Ground-state bootstrap of a loop of four Josephson junctions

Superconducting islands 1, 2 and 3 and the ground, 0, are joined by the junctions 1–0, 1–3, 2–0 and 2–3 (two pairs at a time, flux phase π). A junction of the default area, 1, has capacitance C and Josephson energy 10, in units of e²/2C. A further capacitance C joins each of 1–2 and 2–3. H = 4nᵀc⁻¹n + V, where c is the capacitance matrix in units of C, nⱼ = −i ∂/∂φⱼ counts Cooper pairs, with no cut-off, and
  V = −10 cos φ₁ − 10 cos φ₂ − 10 cos(φ₁ − φ₃) + 10 cos(2φ₂ − 2φ₃).
Bound the ground energy E₀ on both sides.

Bounds are rounded outwards (lower ones down, upper ones up). Gaps and growth factors come from the printed numbers.

Here c = [3, −1, −1; −1, 4, −2; −1, −2, 3], so the charging energy is (32n₁² + 40n₁n₂ + 48n₁n₃ + 32n₂² + 56n₂n₃ + 44n₃²)/13. The ground state is invariant under (φ₁, φ₂, φ₃) → (−φ₁, −φ₂, −φ₃). For an angle θ, write i[H, θ] = 2κm with [θ, m] = i, and V′ = i[m, V]. The stationarity of m sin tθ is the recursion 2κt⟨m cos tθ m⟩ = ⟨V′ sin tθ⟩ − ½κt³⟨cos tθ⟩. For instance, at t = 1:
  θ = φ₁: κ = 32/13, m = n₁ + 0.625n₂ + 0.75n₃, V′ = 10 sin φ₁ + 6.25 sin φ₂ + 2.5 sin(φ₁ − φ₃) + 2.5 sin(2φ₂ − 2φ₃)
    ⟨m cos θ m⟩ = (520 − 128⟨cos φ₁⟩ + 130⟨cos φ₃⟩ − 520⟨cos 2φ₁⟩ − 325⟨cos(φ₁ + φ₂)⟩ + 325⟨cos(φ₁ − φ₂)⟩ − 130⟨cos(2φ₁ − φ₃)⟩ − 130⟨cos(φ₁ + 2φ₂ − 2φ₃)⟩ + 130⟨cos(φ₁ − 2φ₂ + 2φ₃)⟩)/512
  θ = φ₁ − φ₃: κ = 28/13, m = (2n₁ − 2n₂ − 5n₃)/7, V′ = (20 sin φ₁ − 20 sin φ₂ + 70 sin(φ₁ − φ₃) − 60 sin(2φ₂ − 2φ₃))/7
    ⟨m cos θ m⟩ = (455 + 130⟨cos φ₃⟩ − 98⟨cos(φ₁ − φ₃)⟩ − 130⟨cos(2φ₁ − φ₃)⟩ + 130⟨cos(φ₁ + φ₂ − φ₃)⟩ − 130⟨cos(φ₁ − φ₂ − φ₃)⟩ − 455⟨cos(2φ₁ − 2φ₃)⟩ − 390⟨cos(φ₁ − 2φ₂ + φ₃)⟩ + 390⟨cos(φ₁ + 2φ₂ − 3φ₃)⟩)/392

For a real periodic F, H is the local energy ε = (H exp F)/exp F plus a positive form in the operators ∂ⱼ − ∂ⱼF. Take
  F = 1.1 cos φ₁ + 1.1 cos φ₂ + 0.9 cos(φ₁ − φ₃) − 0.7 cos(2φ₂ − 2φ₃)
  ∂₁F = −1.1 sin φ₁ − 0.9 sin(φ₁ − φ₃)
  ∂₂F = −1.1 sin φ₂ + 1.4 sin(2φ₂ − 2φ₃)
  ∂₃F = 0.9 sin(φ₁ − φ₃) − 1.4 sin(2φ₂ − 2φ₃)
  ε = (−3483 − 4740 cos φ₁ − 4740 cos φ₂ − 396 cos φ₃ + 968 cos 2φ₁ + 1210 cos(φ₁ + φ₂) − 5240 cos(φ₁ − φ₃) − 1210 cos(φ₁ − φ₂) + 968 cos 2φ₂ + 396 cos(2φ₁ − φ₃) − 396 cos(φ₁ + φ₂ − φ₃) + 396 cos(φ₁ − φ₂ − φ₃) + 308 cos(φ₂ − 2φ₃) + 567 cos(2φ₁ − 2φ₃) + 756 cos(φ₁ − 2φ₂ + φ₃) + 3700 cos(2φ₂ − 2φ₃) + 308 cos(φ₁ + 2φ₂ − 2φ₃) − 308 cos(φ₁ − 2φ₂ + 2φ₃) − 308 cos(3φ₂ − 2φ₃) − 756 cos(φ₁ + 2φ₂ − 3φ₃) + 980 cos(4φ₂ − 4φ₃))/650
A sum of squares proves ε ≥ −26, so E₀ ≥ −26.

At level L, an operator O combines products of up to L of V's exponentials, and of up to L − 1 with one nⱼ. Every state has ⟨O†O⟩ ≥ 0, and the ground state is stationary and has ⟨O†[H, O]⟩ ≥ 0 too. The least and greatest ⟨H⟩ that they allow bound E₀, by exactly checked semidefinite duals. The gap is from the lower bound to the best trial energy, relative to the zero-point energy, E₀ − min V ≈ 12.4.

L | operators | lower, from ⟨O†O⟩ alone | lower | upper | gap | seconds
1 | 12 | −28.2 | −28.0 | none | 0.34 | 0.1
2 | 68 | −23.96 | −23.897 | −14.4 | 0.0041 | 13

Trial states give E₀ ≤ −18.1 (a product state) and E₀ ≤ −23.846 (all |nⱼ| ≤ 13). With constraints left out at level 2:

restriction | lower | distance from the best trial energy grows by
only multiples of one term's angle | −24.18 | ×6.5
no new operator uses 2φ₂ − 2φ₃ | −24.33 | ×9.5
no new operator uses φ₂ | −24.66 | ×16

The constraints bound other means too. The last two columns are uncertified.

mean of | certified at level 2, with ⟨H⟩ ≤ the trial energy | an optimum of ⟨O†O⟩ ≥ 0 at level 1 | product state
cos φ₁ | [0.742, 0.759] | 0.85 | 0.80
cos(φ₁ − φ₃) | [0.755, 0.771] | 0.86 | 0.65
cos φ₂ | [0.742, 0.759] | 0.85 | 0.81
cos(2φ₂ − 2φ₃) | [−0.711, −0.663] | −0.74 | −0.27

The harmonic approximation min V + ½Σω, with min V ≈ −36.273 and ω ≈ 6.41, 8.41, 11.53, gives −23.098, which is provably too high.